Lowest level of a quantum-well structure with 450 meV barriers

In this cross-section the outer rectangles reach to infinity. The inner columns are 3, 8 and 8 nm wide, and the inner rows, from the top, 3 and 5 nm high.

  1   [2]   3    4    5
  6   [7]  [8]   9   10
 11   12  [13] [14]  15
 16   17   18   19   20

Brackets mark the well material, with V = 0 and effective mass m = 0.025. Elsewhere V = 450 meV and m = 0.067. Bound the lowest level E of −∇·c∇ + V in the plane, where c = (38.1/m) meV·nm², and its binding energy below the continuum of the quantum wells. Then bound the probabilities of some well-occupied rectangles.

Bounds, including those on the binding energy and probabilities, are rounded outwards (lower ones down, upper ones up). Gaps, binding energies and the probabilities' ranges come from the printed bounds.

In meV and nm, c = 1524 in the well and 568.7 outside. Motion along any one column or row costs at least that line's one-dimensional lowest level ε.

line | well widths | ε ≥
column 1, 6, 11, 16 | no well | 450
column 2, 7, 12, 17 | unbounded | 0
column 3, 8, 13, 18 | 8 nm | 80.3
column 4, 9, 14, 19 | 5 nm | 136.2
column 5, 10, 15, 20 | no well | 450
row 1, 2, 3, 4, 5 | 3 nm | 216.4
row 6, 7, 8, 9, 10 | 11 nm | 53.4
row 11, 12, 13, 14, 15 | 16 nm | 31.4
row 16, 17, 18, 19, 20 | no well | 450

The outermost lines put the continuum's edge between 216.484 and 216.485. With ε as the potential along the other axis, and the smaller c throughout, the adiabatic bound is E ≥ 88.3 by columns and 84.6 by rows. Hard walls around an 8×8 nm rectangle give E ≤ 1524×π²/32 ≤ 470.1, too high to show binding.

Hersch's method gives each shared border its own number p, and adds p∫ψ² over that border to the energy on one side and −p∫ψ² on the other, which changes nothing in total. Each rectangle then separates into intervals with these Robin coefficients at their ends (c∂ψ/∂n + pψ = 0), and E is at least the lowest rectangle's level. The table gives each interval's two coefficients and its ground state, with rounded constants and coordinates measured within the rectangle, and adds up the exact levels, each rounded down.

rectangle | x ends: ground state | y ends: ground state | level ≥
1 | (open, −420): exp(0.739x) | (−60, open): exp(−0.106y) | 450 − 310.3 − 6.4 = 133.3
2 | (420, 120): cos(0.319x − 0.71) | (−210, open): exp(−0.138y) | 154.6 − 29.0 = 125.6
3 | (−120, 190): sinh(0.207(8−x) + 0.73) | (−410, open): exp(−0.721y) | 450 − 24.5 − 295.7 = 129.8
4 | (−190, 220): sinh(0.334(8−x) + 1.3) | (−380, open): exp(−0.668y) | 450 − 63.4 − 254.0 = 132.6
5 | (−220, open): exp(−0.387x) | (−360, open): exp(−0.633y) | 450 − 85.2 − 228.0 = 136.8
6 | (open, −480): exp(0.844x) | (300, 60): cos(0.396y − 0.93) | 450 − 405.2 + 89.1 = 133.9
7 | (480, −240): sin(0.0500x + 0.16) | (180, 210): cos(0.283y − 0.40) | 3.8 + 121.9 = 125.7
8 | (240, 250): cos(0.181x − 0.72) | (−70, 410): cos(0.225y + 0.20) | 50.1 + 76.8 = 126.9
9 | (−250, 100): cosh(0.440(8−x) + 0.42) | (−350, 380): sinh(0.614(3−y) + 1.6) | 450 − 110.1 − 214.6 = 125.3
10 | (−100, open): exp(−0.176x) | (−410, 360): cosh(0.722(3−y) + 1.4) | 450 − 17.6 − 296.7 = 135.7
11 | (open, −300): exp(0.528x) | (150, −300): cosh(0.529y + 0.55) | 450 − 158.3 − 159.4 = 132.3
12 | (300, −390): cosh(0.689x + 1.0) | (260, −180): sinh(0.311y + 0.83) | 450 − 269.8 − 55.1 = 125.1
13 | (390, 140): cos(0.179x − 0.96) | (440, 70): cos(0.223y − 0.91) | 48.9 + 75.8 = 124.7
14 | (−140, 480): sinh(0.0256(8−x) + 0.082) | (430, 350): cos(0.289y − 0.77) | −1.1 + 127.2 = 126.1
15 | (−480, open): exp(−0.844x) | (310, 410): sin(0.400(5−y) + 0.51) | 450 − 405.2 + 91.1 = 135.9
16 | (open, −400): exp(0.703x) | (open, −150): exp(0.264y) | 450 − 281.4 − 39.6 = 129.0
17 | (400, −340): sinh(0.595x + 1.2) | (open, −260): exp(0.457y) | 450 − 201.4 − 118.9 = 129.7
18 | (340, 40): sin(0.199x + 0.32) | (open, −440): exp(0.774y) | 450 + 22.4 − 340.5 = 131.9
19 | (−40, 290): sin(0.0928(8−x) + 0.18) | (open, −430): exp(0.756y) | 450 + 4.8 − 325.2 = 129.6
20 | (−290, open): exp(−0.510x) | (open, −310): exp(0.545y) | 450 − 147.9 − 169.0 = 133.1

Hence E ≥ 124.7, set by rectangle 13. Subdividing tightens this. Each row below uses the optimal p on its grid for the lower bound, and Rayleigh–Ritz with piecewise biquadratic functions for the upper one. Those end in exponential tails.

parts per inner side | per open side | numbers p | lower | upper | gap/binding | time
1 | 1 | 31 | 126.1 | 140.6 | 17% | 7 ms
2 | 2 | 142 | 129.2 | 131.7 | 2.9% | 20 ms
4 | 4 | 604 | 130.27 | 130.87 | 0.70% | 50 ms
8 | 8 | 2488 | 130.61 | 130.78 | 0.20% | 0.3 s
16 | 17 | 10676 | 130.722 | 130.768 | 0.054% | 1.9 s

It binds by 85.716 to 85.763 meV (the table divides by the first), where the adiabatic bound allows 128.2 and the certificate 91.8.

Add a potential ±v where the ground state has probability P. As a trial state it gives E(±v) ≤ E ± vP, so with E ≤ 130.768, Hersch's lower bounds on E(+v) and E(−v) confine P.

place | v | E(+v) ≥ | E(−v) ≥ | proved range of P | best trial state
13 | 5 | 132.790 | 128.408 | 40.4% to 47.2% | 43.9%
8 | 5 | 131.679 | 129.533 | 18.2% to 24.7% | 21.4%
14 | 5 | 131.515 | 129.669 | 14.9% to 22.0% | 18.4%
the barrier | 5 | 131.224 | 130.004 | 9.1% to 15.3% | 12.2%